H in a harmonic well and in an electric field of 0.15, m = 1: a lower bound from the local energy, built term by term

An electron moves at distance r from a nucleus of charge 1 fixed at the origin. A harmonic trap centred on the origin has frequency 0.3 along z and 0 across. An electric field of 0.15 is parallel to z. E is the lowest level with angular momentum 1 about the z axis. In atomic units
  H = −∇²/2 + V, with V = −1/r + 3z/20 + 9z²/200.
A large variational calculation gives E ≈ −0.125231 (computed). The task is to prove a lower bound without a basis set.

The configurations are |z| ≤ r. The lowest state is unique and has no nodes beyond those that its symmetry forces, so it is χ times a function of r and z, where χ = x + iy. As ∇²χ = 0, ∇²(χf) = χΔf, where Δf = ∇²f + 2∇χ·∇f/χ. Then
  |∇r|² = 1, |∇z|² = 1, ∇r·∇z = z/r, Δr = 4/r, Δz = 0.

The local energy of φ = χ exp(−S) is
  W = Hφ/φ = V + ΔS/2 − |∇S|²/2.
For any state ψ of this form, integration by parts gives ⟨ψ|H − W|ψ⟩ = ∫|∇ψ − ψ∇φ/φ|²/2 ≥ 0, so E ≥ inf W (Barta's inequality). Here S must be finite inside the region. It may have cusps, but no kink across a surface, which would add a delta function to W. W is concave in the coefficients of S, so optimizing them is a convex problem with one constraint for each configuration, and only a few constraints are active. Adding a multiple of f to S changes W at the rate Δf/2 − ∇S·∇f. It can raise the best bound by at most its coefficient times the sum of these rates, weighted by the active constraints' Lagrange multipliers. Limits are for ε → 0⁺. Where W diverges, the constraint is that its leading coefficient is not negative, and the rates are those of that coefficient. The rates use the printed coefficients. Multipliers and optimized values are only computed. The multipliers add up to 1, apart from those where W diverges, and negligible ones are left out. “Proved” means that W ≥ the bound, with its denominators cleared, was verified rigorously for all configurations by Bernstein subdivision. Proved bounds are rounded down, and the gaps and their percentages come from the bounds and E as printed.

Start with S = αr + βz, for which
  W = (2α − 1)/r − α²/2 − β²/2 − αβz/r + 3z/20 + 9z²/200.
With β = 0 and α = 0.5, E ≥ −0.251 is proved, which leaves a gap of 0.13 to the computed E.
At the optimum, the active constraints are:
  (1) r = 1/ε + 1.7, z = −1.7 (far away, at 90° to +z): W → −0.5α² − 0.5β² − 0.12495, multiplier 1
  (2) r = ε, z = 0 (at the origin, at 90° to +z): εW → 2α − 1, multiplier 0.25
Constraint (1) lies on r = 1/ε + ℓ, z = −ℓ for some ℓ, where
  W → −α²/2 − β²/2 − 3ℓ/20 + 9ℓ²/200.

Each new term comes from a scan of simple ones, with constants sized from the variational wave function. Every candidate in turn is added, with all the coefficients roughly optimized, and one is picked by how much of the gap it closes, with a penalty for a long Δf. The other candidates shown are sampled afterwards, favouring those that gain, but leaving out any that beat it or nearly tie. Pairs of the candidates shown are tried too, though some may be skipped. A pair is kept only if it looks clearly better than those tried that include the term picked and have no tiny coefficient. The search also tries dropping a term that it added earlier, or changing any constant in it. These tries are reported only when they are adopted.

Round 1. About 50 candidates are tried for a term γf, including these:
  f = ln(10 + z²), Δf = 2/(10 + z²) − 4z²/(10 + z²)².
  f = 1/(5 + r − z), Δf = −20/(r(5 + r − z)³).
  f = z³/(10 + r)³, Δf = 6z/(10 + r)³ − 30z³/(r(10 + r)⁴) + 12z³/(10 + r)⁵.
  f = ln(1 + r + z), Δf = 4/(r(1 + r + z)) − 2/(1 + r + z)² − 2z/(r(1 + r + z)²).
  f = z²/(10 + r), Δf = 2/(10 + r) − 8z²/(r(10 + r)²) + 2z²/(10 + r)³.
  f = z²/(5 + r), Δf = 2/(5 + r) − 8z²/(r(5 + r)²) + 2z²/(5 + r)³.
With all the coefficients optimized again:
  f | rates at (1), (2) | weighted sum | best γ | bound
  ln(10 + z²) | 0.043, 0 | 0.043 | 0.99 | −0.215
  1/(5 + r − z) | 0, −0.08 | −0.02 | −1.2 | −0.238
  z³/(10 + r)³ | 0, 0 | 0 | no gain (meaning under about 1% of what is left to gain)
  ln(1 + r + z) | 0, 2 | 0.5 | 0.062 | −0.239
  z²/(10 + r) | 0, 0 | 0 | no gain
  z²/(5 + r) | 0, 0 | 0 | no gain
Keep ln(10 + z²), so that S = αr + βz + γ ln(10 + z²).
With γ = 1, β = 0.3 and α = 0.51, E ≥ −0.22 is proved, which leaves a gap of 0.095.
At the optimum, the active constraints are:
  (1) r = 1/ε + 2.07, z = −2.07 (far away, at 90° to +z): multiplier 0.73
  (2) r = 2.3, z = −2.3 (along −z): multiplier 0.17
  (3) r = 0.5, z = 0.5 (along +z): multiplier 0.1
Constraint (2) lies on r = ℓ, z = −ℓ for some ℓ, where
  W = (2α − 1)/ℓ − 3ℓ/20 + 9ℓ²/200 + γ/(10 + ℓ²) − 2γℓ²/(10 + ℓ²)² − (α − β + 2γℓ/(10 + ℓ²))²/2.

Round 2. About 50 candidates are tried for a term δf, including these:
  f = 1/(2 + r − z), Δf = −8/(r(2 + r − z)³).
  f = ln(3 + z²), Δf = 2/(3 + z²) − 4z²/(3 + z²)².
  f = z²/(2 + r)², Δf = 2/(2 + r)² − 16z²/(r(2 + r)³) + 6z²/(2 + r)⁴.
  f = 1/(10 + r + z), Δf = −40/(r(10 + r + z)³).
  f = ln(3 + r + z), Δf = 4/(r(3 + r + z)) − 2/(3 + r + z)² − 2z/(r(3 + r + z)²).
With all the coefficients optimized again:
  f | rates at (1), (2), (3) | weighted sum | best δ | bound
  1/(2 + r − z) | 0, 0.017, −1 | −0.097 | −1.1 | −0.194
  ln(3 + z²) | −0.018, −0.32, −0.019 | −0.069 | −0.52 | −0.182
  z²/(2 + r)² | 0, −0.19, −0.19 | −0.051 | −0.71 | −0.210
  1/(10 + r + z) | 0, −0.0087, −0.015 | −0.0030 | −2.4 | −0.214
  ln(3 + r + z) | 0, 0.29, 0.42 | 0.091 | 0.080 | −0.214
Keep ln(3 + z²), so that S = αr + βz + γ ln(10 + z²) + δ ln(3 + z²).
With δ = −0.52, γ = 2, β = 0.31 and α = 0.514, E ≥ −0.184 is proved, which leaves a gap of 0.059.
At the optimum, the active constraints are:
  (1) r = 1/ε + 2.2, z = −2.2 (far away, at 90° to +z): multiplier 0.37
  (2) r = 1/ε + 0.5, z = −0.5 (far away, at 90° to +z): multiplier 0.28
  (3) r = 2.7, z = −2.7 (along −z): multiplier 0.27
  (4) r = 0.43, z = 0.43 (along +z): multiplier 0.08
Constraint (4) lies on r = ℓ, z = ℓ for some ℓ, where
  W = (2α − 1)/ℓ + 3ℓ/20 + 9ℓ²/200 + γ/(10 + ℓ²) − 2γℓ²/(10 + ℓ²)² + δ/(3 + ℓ²) − 2δℓ²/(3 + ℓ²)² − (α + β + 2γℓ/(10 + ℓ²) + 2δℓ/(3 + ℓ²))²/2.

Round 3. About 45 candidates are tried for a term ηf, including these:
  f = rz, Δf = 6z/r. It makes ε²W → −η²/2 at r = 1/ε, z = 0, so η = 0.
  f = z²/(100 + r²), Δf = 2/(100 + r²) − 18z²/(100 + r²)² + 8r²z²/(100 + r²)³.
  f = 1/(2 + r − z).
  f = z/(2 + r)², Δf = 6z/(2 + r)⁴ − 12z/(r(2 + r)³).
With all the coefficients optimized again:
  f | rates at (1), (2), (3), (4) | weighted sum | best η | bound
  z²/(100 + r²) | 0, 0, −0.022, 0.0025 | −0.0057 | −0.88 | −0.180
  1/(2 + r − z) | 0, 0, 0.017, −1.2 | −0.091 | −0.51 | −0.166
  z/(2 + r)² | 0, 0, 0.037, −0.47 | −0.028 | −0.27 | −0.177
Keep 1/(2 + r − z), so that S = αr + βz + γ ln(10 + z²) + δ ln(3 + z²) + η/(2 + r − z).
With η = −0.5, δ = −0.4, γ = 1.99, β = 0.45 and α = 0.47, E ≥ −0.168 is proved, which leaves a gap of 0.043.
At the optimum, the active constraints are:
  (1) r = 2.5, z = −2.5 (along −z): multiplier 0.39
  (2) r = 1/ε + 2.1, z = −2.1 (far away, at 90° to +z): multiplier 0.29
  (3) r = 2.8, z = −0.1 (at 92° to +z): multiplier 0.19
  (4) r = 1/ε + 0.5, z = −0.5 (far away, at 90° to +z): multiplier 0.11
  (5) r = 1.9, z = 1.7 (at 27° to +z): multiplier 0.02

Round 4. Try other constants in the term ln(10 + z²), written as ln(k + z²):
  k = 2: −0.201
  k = 5: −0.180
  k = 30: −0.158
  k = 50: −0.156
Keep k = 50, so that S = αr + βz + γ ln(50 + z²) + δ ln(3 + z²) + η/(2 + r − z).
With η = −0.8, δ = −0.08, γ = 5.6, β = 0.47 and α = 0.457, E ≥ −0.157 is proved, which leaves a gap of 0.032.
At the optimum, the active constraints are:
  (1) r = 2.53, z = −2.53 (along −z): multiplier 0.46
  (2) r = 1/ε + 0.85, z = −0.85 (far away, at 90° to +z): multiplier 0.42
  (3) r = 1.96, z = 0.34 (at 80° to +z): multiplier 0.09
  (4) r = 1.95, z = 1.12 (at 55° to +z): multiplier 0.03

Round 5. About 45 candidates are tried for a term ζf, including these:
  f = z/(10 + r)², Δf = 6z/(10 + r)⁴ − 12z/(r(10 + r)³).
  f = ln(3 + r + z).
  f = ln(10 + r²), Δf = 10/(10 + r²) − 4r²/(10 + r²)².
  f = z²/(30 + r²), Δf = 2/(30 + r²) − 18z²/(30 + r²)² + 8r²z²/(30 + r²)³.
  f = r²/(10 + r), Δf = 10/(10 + r) − 8r/(10 + r)² + 2r²/(10 + r)³.
With all the coefficients optimized again:
  f | rates at (1), (2), (3), (4) | weighted sum | best ζ | bound
  z/(10 + r)² | 0.0046, 0, −0.0042, −0.0069 | 0.0015 | 14 | −0.146
  ln(3 + r + z) | 0.26, 0, −0.067, −0.17 | 0.11 | 0.17 | −0.147
  ln(10 + r²) | 0.11, 0, 0.15, 0.072 | 0.066 | 0.36 | −0.152
  z²/(30 + r²) | −0.067, 0, 0.018, −0.035 | −0.030 | −0.69 | −0.142
  r²/(10 + r) | 0.16, −0.46, 0.19, 0.10 | −0.10 | −0.057 | −0.154
Keep z²/(30 + r²), so that S = αr + βz + γ ln(50 + z²) + δ ln(3 + z²) + η/(2 + r − z) + ζz²/(30 + r²).
With ζ = −0.7, η = −0.7, δ = −0.09, γ = 6.7, β = 0.456 and α = 0.48, E ≥ −0.143 is proved, which leaves a gap of 0.018.
At the optimum, the active constraints are:
  (1) r = 4.72, z = −2.47 (at 122° to +z): multiplier 0.6
  (2) r = 3.13, z = −0.15 (at 93° to +z): multiplier 0.37
  (3) r = 2.14, z = 1.49 (at 46° to +z): multiplier 0.03

Round 6. Try other constants in the term ln(50 + z²), written as ln(k + z²):
  k = 10: −0.1651
  k = 20: −0.1533
  k = 100: −0.1374
  k = 300: −0.1339
Keep k = 300, so that S = αr + βz + γ ln(300 + z²) + δ ln(3 + z²) + η/(2 + r − z) + ζz²/(30 + r²).
With ζ = −1.1, η = −0.9, δ = −0.024, γ = 38.8, β = 0.46 and α = 0.48, E ≥ −0.1342 is proved, which leaves a gap of 0.0090.
At the optimum, the active constraints are:
  (1) r = 5, z = −2.43 (at 119° to +z): multiplier 0.54
  (2) r = 2.96, z = −0.12 (at 92° to +z): multiplier 0.35
  (3) r = 2.22, z = 0.66 (at 73° to +z): multiplier 0.08
  (4) r = 3.5, z = −3.5 (along −z): multiplier 0.03

Round 7. About 45 candidates are tried for a term κf, including these:
  f = 1/(10 + r + z).
  f = rz. It makes ε²W → −κ²/2 at r = 1/ε, z = 0, so κ = 0.
  f = ln(100 + r²), Δf = 10/(100 + r²) − 4r²/(100 + r²)².
  f = z³/(5 + r)³, Δf = 6z/(5 + r)³ − 30z³/(r(5 + r)⁴) + 12z³/(5 + r)⁵.
With all the coefficients optimized again:
  f | rates at (1), (2), (3), (4) | weighted sum | best κ | bound
  1/(10 + r + z) | −0.00053, 0.0021, 0.0041, −0.0057 | 0.00061 | 7.2 | −0.1301
  ln(100 + r²) | −0.0063, 0.017, 0.017, −0.0055 | 0.0037 | 1.0 | −0.1313
  z³/(5 + r)³ | −0.00077, −0.00075, 0.0025, 0.039 | 0.00069 | no gain
Keep 1/(10 + r + z), so that S = αr + βz + γ ln(300 + z²) + δ ln(3 + z²) + η/(2 + r − z) + ζz²/(30 + r²) + κ/(10 + r + z).
With κ = 7, ζ = −1.57, η = −1, δ = −0.008, γ = 41.2, β = 0.509 and α = 0.512, E ≥ −0.1304 is proved, which leaves a gap of 0.0052.

In all, S = 0.512r + 0.509z + 41.2 ln(300 + z²) − 0.008 ln(3 + z²) − 1/(2 + r − z) − 1.57z²/(30 + r²) + 7/(10 + r + z)
gives E ≥ −0.1304. The gap is 4.1% of the first one. Optimized, all the terms give −0.1301, and leaving out one that was added earlier would give:
  without ln(300 + z²): −0.202
  without ln(3 + z²): −0.1303
  without 1/(2 + r − z): −0.153
  without z²/(30 + r²): −0.1441